How many s, p and d electrons does U⁷⁵⁺ have?

U⁷⁵⁺ (chlorine-like uranium) has 17 electrons and a fixed nucleus, with H = Σᵢ(−½∇ᵢ² − 92/rᵢ) + W (continuum, nonrelativistic, atomic units), where W sums 1/rᵢⱼ over 136 pairs. Let n count the electrons with orbital angular momentum l. Bound ⟨n⟩ in an exact ground state, of energy E.

Bounds are rounded outwards (lower ones down, upper ones up). The gap and percentages come from the printed numbers.

The Hartree–Fock determinant [Ne] 3s² 3p⁵ ²P° gives E ≤ −18743. So for any number t, a lower bound L on H + tn gives, in the ground state, t⟨n⟩ ≥ L − E ≥ L + 18743. Smearing the 17 electrons to Gaussians of width s lowers their repulsion, and their difference from a screening charge (charges q shaped like exp(−r²/a²)) has a positive Coulomb energy. Dropping that square gives Onsager's inequality W ≥ Σᵢu(rᵢ) − D, with u(r) = maxₛ[Σq erf(r/√(a² + s²))/r − 1/(√(2π)s)] and D = ΣΣqq′/√(π(a² + a′²)). That leaves independent electrons, whose lowest levels we add up. At t = 0, (q, a) = (1.8, 0.016), (6.8, 0.047), (8.4, 0.14) gives D ≤ 1510.05 (the unrounded sum of self-energies near 80.8, 392, 201 and cross terms near 278, 121, 436). At a few radii, with one term for each Gaussian and the smeared electron's self-energy last, adding the terms as rounded:

r | best s | u(r) | screened charge 92 − ru
0.01 | 0.011 | 96 + 157 + 67 − 36 = 284 | 89.2
0.02 | 0.014 | 73 + 148 + 67 − 28 = 260 | 86.8
0.05 | 0.024 | 35.5 + 111.5 + 64.1 − 16.6 = 194.5 | 82.3
0.1 | 0.044 | 18.0 + 66.1 + 55.8 − 9.1 = 130.8 | 78.9
0.2 | 0.086 | 9.0 + 33.9 + 38.4 − 4.6 = 76.7 | 76.7

Lower bounds on the filled levels of −½∇² − 92/r + u are 1s² −3963.73, 2s² −882.81, 2p⁶ −866.53, 3s² −364.12, 3p⁵ −357.60, so E ≥ −17408.50 − 1510.05 ≥ −18919. That gap, 176 or 0.94% of the upper bound's size, gets divided by t, so t can't be small, while a large t distorts the atom.

The term tn shifts every level of one l by t, so t > 0 bounds the count from below and t < 0 from above. Each time the screening is refitted and the levels are refilled. An l that the determinant leaves empty is only lowered. The table has the best t of a round series, and, if that gives information, a smaller and a larger one.

l | t | L | count
s | 200 | −18095 | ≥ 3.2
s | 500 | −16895 | ≥ 3.6
s | 1000 | −15820 | ≥ 2.9
s | −70 | −19339 | ≤ 8.6
s | −150 | −19819 | ≤ 7.2
s | −300 | −21134 | ≤ 8.0
p | 200 | −17664 | ≥ 5.3
p | 500 | −15864 | ≥ 5.7
p | 1000 | −15523 | ≥ 3.2
p | −100 | −20112 | ≤ 13.7
p | −200 | −21342 | ≤ 13.0
p | −500 | −25242 | ≤ 13.0
d | −200 | −20227 | ≤ 7.5
d | −500 | −22327 | ≤ 7.2
d | −1000 | −28704 | ≤ 10.0

With the s levels raised by 500, (q, a) = (1.9, 0.017), (6.5, 0.048), (8.4, 0.13) gives D ≤ 1508.02 and, per electron, the lower bounds 1s² −3465.73, 2p⁶ −866.32, 2s² −382.44, 3p⁶ −357.60, 3d −346.80, so H + tn ≥ −15386.66 − 1508.02 ≥ −16895. Compared with t = 0, the filling has 1 more in 3p and 1 more in 3d, with 2 fewer in 3s. Hence the s count is ≥ (−16895 + 18743)/500 ≥ 3.6.

With the p levels raised by 500, (q, a) = (1.9, 0.017), (7.4, 0.052), (7.7, 0.13) gives D ≤ 1561.90 and, per electron, the lower bounds 1s² −3962.95, 2s² −878.46, 2p⁶ −362.27, 3s² −362.22, 3d⁵ −344.14, so H + tn ≥ −14301.58 − 1561.90 ≥ −15864. Compared with t = 0, the filling has 5 more in 3d, with 5 fewer in 3p. Hence the p count is ≥ (−15864 + 18743)/500 ≥ 5.7.

With the d levels lowered by 500, (q, a) = (1.7, 0.016), (6.6, 0.051), (8.4, 0.11) gives D ≤ 1566.48 and, per electron, the lower bounds 1s² −3964.85, 2s² −877.58, 2p⁶ −861.75, 3d⁷ −843.56, so H + tn ≥ −20760.28 − 1566.48 ≥ −22327. Compared with t = 0, the filling has 7 more in 3d, with 2 fewer in 3s and 5 fewer in 3p. Hence the d count is ≤ (−22327 + 18743)/(−500) ≤ 7.2.

Taking the best rows, and that each count lies between 0 and 17:

l | determinant | certified
s | 2 + 2 + 2 | 3.6 to 7.2
p | 6 + 5 | 5.7 to 13.0
d | 0 | 0.0 to 7.2

The lower bounds account for 9.3 of the 17 electrons, or 55%. The table shows a positive mean count for s and p, and leaves that open for d.